Adsorbed layer on the stuffed kagome lattice, with V₁, V₁′, V₂, V₃′, ε_A and ε_B

The infinite stuffed kagome lattice consists of the integer points (x, y), of type A where x and y are both even and B elsewhere, with metric R² = x² + xy + y². Each site has an occupation n = 0 or 1, and H = Σ V nᵢnⱼ, counting each pair once, with couplings labelled by symmetry class. A particle also costs ε_A on type A and ε_B on type B. The particles model adatoms on the top (A) and bridge (B) sites of a close-packed layer, ignoring any lower symmetry of the substrate.

class | R² | example | pairs per site
1 | 1 | (0,0) to (1,0), A–B | 3/2
1′ | 1 | (1,0) to (0,1), B–B | 3/2
2 | 3 | (0,0) to (1,1), A–B | 3/2
3′ | 4 | (0,0) to (2,0), A–A | 3/4

Bound the least energy per site E₀ at each coverage θ from 0 to 1, for (V₁, V₁′, V₂, V₃′, ε_A, ε_B) = (5, 4, −1, 1, 3, 0), (20, −16, −1, 3, 19, 0), (3, 2, 1, 1, 2, 0), (4, 4, 2, −1, 0, 3), (3, 1, 1, 1, 0, 3) and (3, 1, 1, 1, 0, 2).

With spatial averages θ = ⟨n⟩ and P = ⟨nᵢnⱼ⟩, the energy per site is E = (3/2)V₁P₁ + (3/2)V₁′P₁′ + (3/2)V₂P₂ + (3/4)V₃′P₃′ + (1/4)ε_A θ_A + (3/4)ε_B θ_B. An inequality that holds in every state of a small cluster can be averaged over all the cluster's symmetry images. That makes it a linear constraint on these moments in any configuration, periodic or not. Below, a, b, c, … are the values on a cluster's sites, in order, and brackets give the classes of their pairs. Coexisting domains of two structures attain the chord between their points (θ, E). Kanamori's method proves a chord to be E₀ by writing E minus the chord as a sum of nonnegative terms. Overall θ = (θ_A + 3θ_B)/4.

For (5, 4, −1, 1, 3, 0), E = (3/4)θ_A + (15/2)P₁ + 6P₁′ − (3/2)P₂ + (3/4)P₃′. A search of periodic cells suggests these structures, with moments (θ_A, θ_B, P₁, P₁′, P₂, P₃′):
I: the empty lattice; (0, 0, 0, 0, 0, 0); θ = 0, E = 0
II: particles only where x − y ≡ 0 mod 3 (12-site √3×√3 cell); (1/3, 1/3, 0, 0, 1/3, 0); θ = 1/3, E = −1/4
III: vacancies only at (0,0), (2,0), (0,1), (3,1), (1,2), with periods (2,2), (−2,4) (12-site √3×√3 cell); (1/3, 2/3, 1/6, 1/3, 1/3, 0); θ = 7/12, E = 3
IV: vacancies only where x − y ≡ 0 mod 3 (12-site √3×√3 cell); (2/3, 2/3, 1/3, 1/3, 2/3, 1/3); θ = 2/3, E = 17/4
V: vacancies on type A and particles on type B; (0, 1, 0, 1, 0, 0); θ = 3/4, E = 6
VI: vacancies only at (0,0), (2,0), with periods (2,2), (−2,4) (12-site √3×√3 cell); (1/3, 1, 1/3, 1, 1/3, 0); θ = 5/6, E = 33/4
VII: vacancies only at (0,0), with periods (2,2), (−2,4) (12-site √3×√3 cell); (2/3, 1, 2/3, 1, 2/3, 1/3); θ = 11/12, E = 43/4
VIII: the full lattice; (1, 1, 1, 1, 1, 1); θ = 1, E = 27/2

On the pair a (0,0), b (1,1) [types AB; in class 2], L₁ = ⟨b(1−a)⟩ = θ_B − P₂ ≥ 0.
On the sites of L₁, L₂ = ⟨a(1−b)⟩ = θ_A − P₂ ≥ 0.
Chord I–II is exact, as E + (3/4)θ = (9/16)L₁ + (15/16)L₂ + (15/2)P₁ + 6P₁′ + (3/4)P₃′ ≥ 0.
On the equilateral triangle a (0,0), b (2,0), c (0,2) [types AAA; all pairs in class 3′], the integer N = a+b+c has ⟨N⟩ = 3θ_A and ⟨N²⟩ = 3θ_A + 6P₃′, so (N−1)(N−2) ≥ 0 gives L₃ = 1 − 3θ_A + 3P₃′ ≥ 0.
On (0,0), (1,0), (0,1) [types ABB; ab, ac in class 1; bc in 1′], (a+b+c−1)(a+b+c−2) ≥ 0 gives L₄ = 1 − θ_A − 2θ_B + 2P₁ + P₁′ ≥ 0.
On (1,0), (0,1), (1,1) [types BBB; all pairs in class 1′], (a+b+c−1)(a+b+c−2) ≥ 0 gives L₅ = 1 − 3θ_B + 3P₁′ ≥ 0.
Chord II–III is exact, as E − (13θ − 55/12) = (3/2)L₂ + (1/12)L₃ + (15/4)L₄ + (3/4)L₅ + (1/2)P₃′ ≥ 0.
On (1,0), (0,1) [types BB; in class 1′], L₆ = ⟨(1−a)(1−b)⟩ = 1 − 2θ_B + P₁′ ≥ 0.
Chord III–IV is exact, as E − (15θ − 23/4) = (3/2)L₂ + (1/4)L₃ + (15/4)L₄ + (1/4)L₅ + (3/2)L₆ ≥ 0.
On (0,0), (1,0) [types AB; in class 1], L₇ = ⟨(1−a)(1−b)⟩ = 1 − θ_A − θ_B + P₁ ≥ 0.
On (0,0), (1,0), (2,0) [types ABA; ab, bc in 1; ac in 3′], (a+b+c−1)(a+b+c−2) ≥ 0 gives L₈ = 1 − 2θ_A − θ_B + 2P₁ + P₃′ ≥ 0.
Chord IV–V is exact, as E − (21θ − 39/4) = (3/2)L₂ + (3/2)L₄ + (9/2)L₆ + 3L₇ + (3/4)L₈ ≥ 0.
Chord V–VI is exact, as E − (27θ − 57/4) = (3/2)L₂ + 6L₆ + (15/2)L₇ + (3/4)(1 − θ_B) + (3/4)P₃′ ≥ 0.
Chord VI–VII is exact, as E − (30θ − 67/4) = (3/2)L₂ + (1/4)L₃ + 6L₆ + (15/2)L₇ + 3(1 − θ_B) ≥ 0.
On (0,0), (2,0) [types AA; in class 3′], L₉ = ⟨(1−a)(1−b)⟩ = 1 − 2θ_A + P₃′ ≥ 0.
Chord VII–VIII is exact, as E − (33θ − 39/2) = (3/2)L₂ + 6L₆ + (15/2)L₇ + (3/4)L₉ + (21/4)(1 − θ_B) ≥ 0.

So at chemical potential μ the ground state has θ = 1/3 for −3/4 < μ < 13, θ = 7/12 for 13 < μ < 15, θ = 2/3 for 15 < μ < 21, θ = 3/4 for 21 < μ < 27, θ = 5/6 for 27 < μ < 30 and θ = 11/12 for 30 < μ < 33. A linear program at fixed θ also bounds E₀, starting from the range that the one-site moments leave each term alone (Fréchet's inequalities). The table gives its bound at the θ of II, III, IV, V, VI and VII as larger clusters are admitted, and the worst gap there, relative to the 23/12 by which II beats a random arrangement with the same θ, which has E = 5/3.

θ | 1/3 | 7/12 | 2/3 | 3/4 | 5/6 | 11/12 | gap
each term alone (Fréchet) | −1/4 | 7/4 | 31/8 | 6 | 33/4 | 43/4 | 65%
plus L on ≤ 3 sites | −1/4 | 3 | 17/4 | 6 | 33/4 | 43/4 | 0

For (20, −16, −1, 3, 19, 0), E = (19/4)θ_A + 30P₁ − 24P₁′ − (3/2)P₂ + (9/4)P₃′. The candidates are:
I: θ = 0, E = 0
V: θ = 3/4, E = −24
VI: θ = 5/6, E = −155/12
VII: θ = 11/12, E = −13/12
VIII: θ = 1, E = 23/2

On the sites of L₆, L₁₀ = ⟨a(1−b)⟩ = θ_B − P₁′ ≥ 0.
Chord I–V is exact, as E + 32θ = (3/2)L₂ + 24L₁₀ + (45/4)θ_A + 30P₁ + (9/4)P₃′ ≥ 0.
Chord V–VI is exact, as E − (133θ − 495/4) = (3/2)L₂ + 30L₇ + (279/4)(1 − θ_B) + 24(1 − P₁′) + (9/4)P₃′ ≥ 0.
Chord VI–VII is exact, as E − (142θ − 525/4) = (3/2)L₂ + (3/4)L₃ + 30L₇ + (153/2)(1 − θ_B) + 24(1 − P₁′) ≥ 0.
Chord VII–VIII is exact, as E − (151θ − 279/2) = (3/2)L₂ + 30L₇ + (9/4)L₉ + (333/4)(1 − θ_B) + 24(1 − P₁′) ≥ 0.
So θ = 3/4 for −32 < μ < 133, θ = 5/6 for 133 < μ < 142 and θ = 11/12 for 142 < μ < 151.

For (3, 2, 1, 1, 2, 0), E = (1/2)θ_A + (9/2)P₁ + 3P₁′ + (3/2)P₂ + (3/4)P₃′. The candidates are:
I: θ = 0, E = 0
IX: particles only at (1,1), with periods (2,0), (0,2) (4-site cell); (0, 1/3, 0, 0, 0, 0); θ = 1/4, E = 0
X: particles only where x ≡ 1 mod 2 (4-site cell); (0, 2/3, 0, 1/3, 0, 0); θ = 1/2, E = 1
V: θ = 3/4, E = 3
VI: θ = 5/6, E = 31/6
VII: θ = 11/12, E = 91/12
VIII: θ = 1, E = 41/4

Chord I–IX is exact, as E = (1/2)θ_A + (9/2)P₁ + 3P₁′ + (3/2)P₂ + (3/4)P₃′ ≥ 0.
On the rhombus a (0,0), b (1,0), c (0,1), d (1,1) [types ABBB; ab, ac in 1; bc, bd, cd in 1′; ad in 2], N = a+b+c+d has ⟨N⟩ = θ_A + 3θ_B and ⟨N²⟩ = θ_A + 3θ_B + 4P₁ + 6P₁′ + 2P₂, so (N−1)(N−2) ≥ 0 gives L₁₁ = 1 − θ_A − 3θ_B + 2P₁ + 3P₁′ + P₂ ≥ 0.
Chord IX–X is exact, as E − (4θ − 1) = (1/2)L₅ + (1/2)L₁₁ + (7/2)P₁ + P₂ + (3/4)P₃′ ≥ 0.
Chord X–V is exact, as E − (8θ − 3) = (9/4)L₄ + (3/4)L₆ + (3/4)θ_A + (3/2)P₂ + (3/4)P₃′ ≥ 0.
On the sites of L₁, L₁₂ = ⟨(1−a)(1−b)⟩ = 1 − θ_A − θ_B + P₂ ≥ 0.
Chord V–VI is exact, as E − (26θ − 33/2) = 3L₆ + (9/2)L₇ + (3/2)L₁₂ + (15/2)(1 − θ_B) + (3/4)P₃′ ≥ 0.
Chord VI–VII is exact, as E − (29θ − 19) = (1/4)L₃ + 3L₆ + (9/2)L₇ + (3/2)L₁₂ + (39/4)(1 − θ_B) ≥ 0.
Chord VII–VIII is exact, as E − (32θ − 87/4) = 3L₆ + (9/2)L₇ + (3/4)L₉ + (3/2)L₁₂ + 12(1 − θ_B) ≥ 0.
So θ = 1/4 for 0 < μ < 4, θ = 1/2 for 4 < μ < 8, θ = 3/4 for 8 < μ < 26, θ = 5/6 for 26 < μ < 29 and θ = 11/12 for 29 < μ < 32.

For (4, 4, 2, −1, 0, 3), E = (9/4)θ_B + 6P₁ + 6P₁′ + 3P₂ − (3/4)P₃′. The candidates are:
I: θ = 0, E = 0
XI: particles on type A and vacancies on type B; (1, 0, 0, 0, 0, 1); θ = 1/4, E = −3/4
XII: particles only where x ≡ 0 mod 2 (4-site cell); (1, 1/3, 1/3, 0, 1/3, 1); θ = 1/2, E = 3
V: θ = 3/4, E = 33/4
VIII: θ = 1, E = 33/2

On the sites of L₉, L₁₃ = ⟨b(1−a)⟩ = θ_A − P₃′ ≥ 0.
Chord I–XI is exact, as E + 3θ = (3/4)L₁₃ + (9/2)θ_B + 6P₁ + 6P₁′ + 3P₂ ≥ 0.
Chord XI–XII is exact, as E − (15θ − 9/2) = (3/2)L₄ + (3/2)L₁₁ + (3/2)L₁₂ + (3/4)L₁₃ ≥ 0.
On the sites of L₁₁, N = a+b+c+d has ⟨N⟩ = θ_A + 3θ_B and ⟨N²⟩ = θ_A + 3θ_B + 4P₁ + 6P₁′ + 2P₂, so (N−2)(N−3) ≥ 0 gives L₁₄ = 3 − 2θ_A − 6θ_B + 2P₁ + 3P₁′ + P₂ ≥ 0.
Chord XII–V is exact, as E − (21θ − 15/2) = (3/2)L₄ + (3/2)L₁₂ + (3/4)L₁₃ + (3/2)L₁₄ ≥ 0.
Chord V–VIII is exact, as E − (33θ − 33/2) = 6L₆ + 6L₇ + 3L₁₂ + (3/4)L₁₃ + (3/2)(1 − θ_B) ≥ 0.
So θ = 1/4 for −3 < μ < 15, θ = 1/2 for 15 < μ < 21 and θ = 3/4 for 21 < μ < 33.

For (3, 1, 1, 1, 0, 3), E = (9/4)θ_B + (9/2)P₁ + (3/2)P₁′ + (3/2)P₂ + (3/4)P₃′. The candidates are:
I: θ = 0, E = 0
XIII: particles only at (0,0), with periods (2,2), (−2,4) (12-site √3×√3 cell); (1/3, 0, 0, 0, 0, 0); θ = 1/12, E = 0
XIV: particles only at (0,0), (2,0), with periods (2,2), (−2,4) (12-site √3×√3 cell); (2/3, 0, 0, 0, 0, 1/3); θ = 1/6, E = 1/4
X: θ = 1/2, E = 2
V: θ = 3/4, E = 15/4
VI: θ = 5/6, E = 23/4
VII: θ = 11/12, E = 8
VIII: θ = 1, E = 21/2

Chord I–XIII is exact, as E = (9/4)θ_B + (9/2)P₁ + (3/2)P₁′ + (3/2)P₂ + (3/4)P₃′ ≥ 0.
Chord XIII–XIV is exact, as E − (3θ − 1/4) = (1/4)L₃ + (9/2)P₁ + (3/2)P₁′ + (3/2)P₂ ≥ 0.
On a (0,0), b (1,0), c (2,0), d (0,1) [types ABAB; ab, ad, bc in 1; bd in 1′; cd in 2; ac in 3′], N = a+b+c+d has ⟨N⟩ = 2θ_A + 2θ_B and ⟨N²⟩ = 2θ_A + 2θ_B + 6P₁ + 2P₁′ + 2P₂ + 2P₃′, so (N−1)(N−2) ≥ 0 gives L₁₅ = 1 − 2θ_A − 2θ_B + 3P₁ + P₁′ + P₂ + P₃′ ≥ 0.
On a (0,0), b (1,0), c (2,0), d (0,1), e (0,2) [types ABABA; ab, ad, bc, de in 1; bd in 1′; be, cd in 2; ac, ae, ce in 3′], N = a+b+c+d+e has ⟨N⟩ = 3θ_A + 2θ_B and ⟨N²⟩ = 3θ_A + 2θ_B + 8P₁ + 2P₁′ + 4P₂ + 6P₃′, so (N−1)(N−2) ≥ 0 gives L₁₆ = 1 − 3θ_A − 2θ_B + 4P₁ + P₁′ + 2P₂ + 3P₃′ ≥ 0.
On a (0,0), b (1,0), c (2,0), d (0,1), e (1,1) [types ABABB; ab, ad, bc, ce in 1; bd, be, de in 1′; ae, cd in 2; ac in 3′], N = a+b+c+d+e has ⟨N⟩ = 2θ_A + 3θ_B and ⟨N²⟩ = 2θ_A + 3θ_B + 8P₁ + 6P₁′ + 4P₂ + 2P₃′, so (N−1)(N−2) ≥ 0 gives L₁₇ = 1 − 2θ_A − 3θ_B + 4P₁ + 3P₁′ + 2P₂ + P₃′ ≥ 0.
Chord XIV–X is exact, as E − ((21/4)θ − 5/8) = (1/8)L₁₅ + (1/16)L₁₆ + (7/16)L₁₇ + (17/8)P₁ + (3/8)P₂ ≥ 0.
Chord X–V is exact, as E − (7θ − 3/2) = (5/16)L₁₄ + (9/16)L₁₅ + (35/16)P₁ + (5/8)P₂ + (3/16)P₃′ ≥ 0.
Chord V–VI is exact, as E − (24θ − 57/4) = (3/2)L₆ + (9/2)L₇ + (3/2)L₁₂ + (27/4)(1 − θ_B) + (3/4)P₃′ ≥ 0.
Chord VI–VII is exact, as E − (27θ − 67/4) = (1/4)L₃ + (3/2)L₆ + (9/2)L₇ + (3/2)L₁₂ + 9(1 − θ_B) ≥ 0.
Chord VII–VIII is exact, as E − (30θ − 39/2) = (3/2)L₆ + (9/2)L₇ + (3/4)L₉ + (3/2)L₁₂ + (45/4)(1 − θ_B) ≥ 0.
So θ = 1/12 for 0 < μ < 3, θ = 1/6 for 3 < μ < 21/4, θ = 1/2 for 21/4 < μ < 7, θ = 3/4 for 7 < μ < 24, θ = 5/6 for 24 < μ < 27 and θ = 11/12 for 27 < μ < 30.

For (3, 1, 1, 1, 0, 2), E = (3/2)θ_B + (9/2)P₁ + (3/2)P₁′ + (3/2)P₂ + (3/4)P₃′. The candidates are:
I: θ = 0, E = 0
XIII: θ = 1/12, E = 0
IX: θ = 1/4, E = 1/2
X: θ = 1/2, E = 3/2
V: θ = 3/4, E = 3
VI: θ = 5/6, E = 5
VII: θ = 11/12, E = 29/4
VIII: θ = 1, E = 39/4

Chord I–XIII is exact, as E = (3/2)θ_B + (9/2)P₁ + (3/2)P₁′ + (3/2)P₂ + (3/4)P₃′ ≥ 0.
On a (0,0), b (1,0), c (2,0), d (0,1), e (1,1), f (0,2) [types ABABBA; ab, ad, bc, ce, df, ef in 1; bd, be, de in 1′; ae, bf, cd in 2; ac, af, cf in 3′], N = a+b+c+d+e+f has ⟨N⟩ = 3θ_A + 3θ_B and ⟨N²⟩ = 3θ_A + 3θ_B + 12P₁ + 6P₁′ + 6P₂ + 6P₃′, so (N−1)(N−2) ≥ 0 gives L₁₈ = 1 − 3θ_A − 3θ_B + 6P₁ + 3P₁′ + 3P₂ + 3P₃′ ≥ 0.
Chord XIII–IX is exact, as E − (3θ − 1/4) = (1/4)L₁₈ + 3P₁ + (3/4)P₁′ + (3/4)P₂ ≥ 0.
Chord IX–X is exact, as E − (4θ − 1/2) = (1/2)L₁₇ + (5/2)P₁ + (1/2)P₂ + (1/4)P₃′ ≥ 0.
Chord X–V is exact, as E − (6θ − 3/2) = (3/7)L₁₄ + (3/14)L₁₆ + (39/14)P₁ + (9/14)P₂ + (3/28)P₃′ ≥ 0.
Chord V–VI is exact, as E − (24θ − 15) = (3/2)L₆ + (9/2)L₇ + (3/2)L₁₂ + (15/2)(1 − θ_B) + (3/4)P₃′ ≥ 0.
Chord VI–VII is exact, as E − (27θ − 35/2) = (1/4)L₃ + (3/2)L₆ + (9/2)L₇ + (3/2)L₁₂ + (39/4)(1 − θ_B) ≥ 0.
Chord VII–VIII is exact, as E − (30θ − 81/4) = (3/2)L₆ + (9/2)L₇ + (3/4)L₉ + (3/2)L₁₂ + 12(1 − θ_B) ≥ 0.
So θ = 1/12 for 0 < μ < 3, θ = 1/4 for 3 < μ < 4, θ = 1/2 for 4 < μ < 6, θ = 3/4 for 6 < μ < 24, θ = 5/6 for 24 < μ < 27 and θ = 11/12 for 27 < μ < 30.

The searches whose results were kept took 0.5 s.